Finite-size gap criteria for a 4-state chain with a matrix-product ground state

On an infinite chain with the states |0⟩, |1⟩, |2⟩, |3⟩, Ω has amplitudes ⋯A(s₁)A(s₂)⋯, where
A(0) = [[1,1], [2,1]]
A(1) = [[1,1], [1,0]]
A(2) = [[2,1], [2,2]]
A(3) = [[2,3], [−2,−2]]
In H = Σhᵢ, each h projects 2 adjacent sites on the kernel of their density matrix in Ω. Bound the bulk gap Δ.

All bounds are rounded outwards (lower ones down, upper ones up). The percentage width comes from the printed bounds, as does the percentage after “at least”, which is rounded down.

The entries of A(s₁)A(s₂) give the 2-site states that occur in Ω:
(1,1): 3|00⟩ + 2|01⟩ + 4|02⟩ + 3|10⟩ + 2|11⟩ + 4|12⟩ + 4|20⟩ + 3|21⟩ + 6|22⟩ + 2|23⟩ + 8|30⟩ + 5|31⟩ + 10|32⟩ − 2|33⟩
(1,2): 2|00⟩ + |01⟩ + 3|02⟩ + |03⟩ + 2|10⟩ + |11⟩ + 3|12⟩ + |13⟩ + 3|20⟩ + 2|21⟩ + 4|22⟩ + 4|23⟩ + 5|30⟩ + 2|31⟩ + 8|32⟩
(2,1): 4|00⟩ + 3|01⟩ + 6|02⟩ + 2|03⟩ + |10⟩ + |11⟩ + 2|12⟩ + 2|13⟩ + 6|20⟩ + 4|21⟩ + 8|22⟩ − 6|30⟩ − 4|31⟩ − 8|32⟩
(2,2): 3|00⟩ + 2|01⟩ + 4|02⟩ + 4|03⟩ + |10⟩ + |11⟩ + |12⟩ + 3|13⟩ + 4|20⟩ + 2|21⟩ + 6|22⟩ + 2|23⟩ − 4|30⟩ − 2|31⟩ − 6|32⟩ − 2|33⟩
They span 4 of 16 dimensions. Products of length 1 span all 2×2 matrices and 2 sites have exactly 4 zero-energy states. So on any longer stretch those differ only by their end indices, and Ω is the infinite chain's only one. The range of h is the orthogonal complement, spanned by these vectors:
|02⟩ − |20⟩
|00⟩ − |03⟩ + |13⟩ − |21⟩
|01⟩ − |10⟩ + |12⟩ − |21⟩
|03⟩ − |23⟩ − |30⟩ + |32⟩
|00⟩ + |03⟩ − |13⟩ + |21⟩ − |22⟩
|00⟩ − |01⟩ + |03⟩ − |11⟩ − |23⟩ + |30⟩ − |31⟩
|00⟩ − |02⟩ − |10⟩ − |11⟩ + |12⟩ − |20⟩ + |22⟩
|01⟩ − |02⟩ − |10⟩ − |12⟩ + |22⟩ + |30⟩ − |31⟩
|00⟩ + |01⟩ − |02⟩ + |10⟩ − 2|11⟩
|01⟩ − |03⟩ + |11⟩ − |13⟩ − |21⟩ + |23⟩ − |31⟩ − |33⟩
|00⟩ − |02⟩ + |10⟩ + |11⟩ + |12⟩ − |21⟩ − |30⟩ + |31⟩ + |33⟩
|01⟩ − |02⟩ + |11⟩ + |13⟩ + 2|21⟩ − |22⟩

H² is H plus anticommutators, and only those of overlapping terms can be negative. Projectors obey {h₁,h₂} ≥ −c(h₁ + h₂), where c² is the largest eigenvalue x < 1 of h₁h₂. Its distinct blocks with such an x above 0:
On the 64 states connected to |000⟩ h₁ and h₂ have ranks 48 and 48; x = 0.877
So c ≤ 0.937: H² ≥ (1 − 2c)H has coefficient −0.874 and fails.

Finite-size criteria. Let εₘ be the least nonzero level of m consecutive terms. Here ε₄ ≥ 0.0684, so for weights wⱼ the translates of (Σwⱼhⱼ)² sum to at least ε₄(Σwⱼ)²H/4, by Cauchy–Schwarz. That sum counts the products of terms n apart with weight qₙ = Σwⱼwⱼ₊ₙ. Compared with q₁H², it lacks only products of commuting terms, which are ≥ 0, and h² = h bounds its excess.
Knabe's flat weights: w = (1, 1, 1, 1), q = (4, 3, 2, 1), so 3H² + H ≥ (4²/4)·0.0684H, which is empty unless ε₄ > 1/4.
Gosset and Mozgunov's j(m + 1 − j): w = (2, 3, 3, 2), q = (26, 21, 12, 4), so 21H² + 5H ≥ (10²/4)·0.0684H, which is empty unless ε₄ > 1/5.

The transfer map E(X) = ΣA(s)XA(s)ᵀ is [[10,10,10,12], [3,1,−1,−3], [3,−1,1,−3], [13,10,10,9]] on X₁₁,X₁₂,X₂₁,X₂₂. From (x + 3)x(x − 2)(x − 22) = 0 its top eigenvalue is λ = 22, with left eigenvector L = [[173,125], [125,102]] and right R = diag(1, 1). The next in modulus is −3, so the correlation length is 0.502.

One site has density matrix [[1606,1050,2256,628], [1050,698,1473,411], [2256,1473,3181,895], [628,411,895,565]]/6050. A single mode Σₓe^(ikx)(Oₓ − ⟨O⟩)Ω is orthogonal to Ω, so Δ is at most its energy f/S, where f and S are the Fourier sums over all x of ⟨O₀†HOₓ⟩ and of the connected Cₓ = ⟨O₀†Oₓ⟩. Cₓ and S come from unrounded values. The 9 best distinct bounds from the |s⟩⟨t|, with k the best multiple of π/2 or π/3 for each O:
O | ⟨O⟩ | C₀, C₁, C₂ | f | k | S | Δ ≤
|0⟩⟨3| | 0.104 | 0.0826, 0.00432, 0.00615 | 0.134 − 0.00126 cos k | 0 | 0.103 | 1.29
|1⟩⟨3| | 0.0679 | 0.0888, 0.000404, 0.00271 | 0.159 − 0.00305 cos k | 0 | 0.0947 | 1.65
|2⟩⟨0| | 0.373 | 0.126, 0.000914, 0.0000250 | 0.222 − 0.00229 cos k | 0 | 0.128 | 1.72
|2⟩⟨2| | 0.526 | 0.249, 0.00301, −0.0000532 | 0.440 − 0.00817 cos k | 0 | 0.255 | 1.70
|2⟩⟨3| | 0.148 | 0.0715, 0.0140, 0.0120 | 0.08143 + 0.003305 cos k | 0 | 0.1222 | 0.694
|3⟩⟨0| | 0.104 | 0.255, 0.00432, 0.00615 | 0.07385 + 0.03113 cos k | π | 0.2594 | 0.165
|3⟩⟨1| | 0.0679 | 0.111, 0.000404, 0.00271 | 0.03327 + 0.01311 cos k | π | 0.1159 | 0.174
|3⟩⟨2| | 0.148 | 0.504, 0.0140, 0.0120 | 0.139 + 0.0661 cos k | π | 0.502 | 0.146
|3⟩⟨3| | 0.0934 | 0.0847, −0.000457, 0.000685 | 0.01425 − 6.541×10⁻⁶ cos k | π | 0.08717 | 0.164
Optimizing a plane wave of one tensor B that replaces the A's on 1, 2, 3, 4 sites (12, 48, 192, 768 parameters, 2 s) gives Δ ≤ 0.0747, 0.0737, 0.0736, 0.0736 at k = π, 0, 0, 0.

The lower bounds from each length follow, but no length makes a finite-size criterion positive. A semidefinite program also finds a γ for which H² − γH splits into positive m-term pieces and positive distant products, so Δ ≥ γ.
m | largest matrix | εₘ ≥ | unknowns in the program | γ | seconds
2 | 64 | 0.0637 | 78 | fails (≈ −0.0038) | 0.04
3 | 256 | 0.0659 | 1830 | 0.0723 | 3
4 | 1024 | 0.0684 | – | not run | 0.9

So 0.0723 ≤ Δ ≤ 0.0736, a width of 1.8% of the upper bound. The level ε₄ ≤ 0.0685, with 19, 24, 31, 26% of its energy on successive terms, lies at least 5.2% below Δ: the ends put it inside the bulk gap.

Multiplying A(1) by t and rebuilding h gives these brackets, from γ on 3 terms and B on 3 sites:
t | correlation length | Δ
1/3 | 0.520 | 0.0123 to 0.0139
1/2 | 0.503 | 0.0239 to 0.0249
1 | 0.502 | 0.0723 to 0.0736
2 | 0.681 | 0.0858 to 0.0864
3 | 0.801 | 0.0603 to 0.0631
So t = 2 has a larger gap than t = 1, despite its longer correlation length.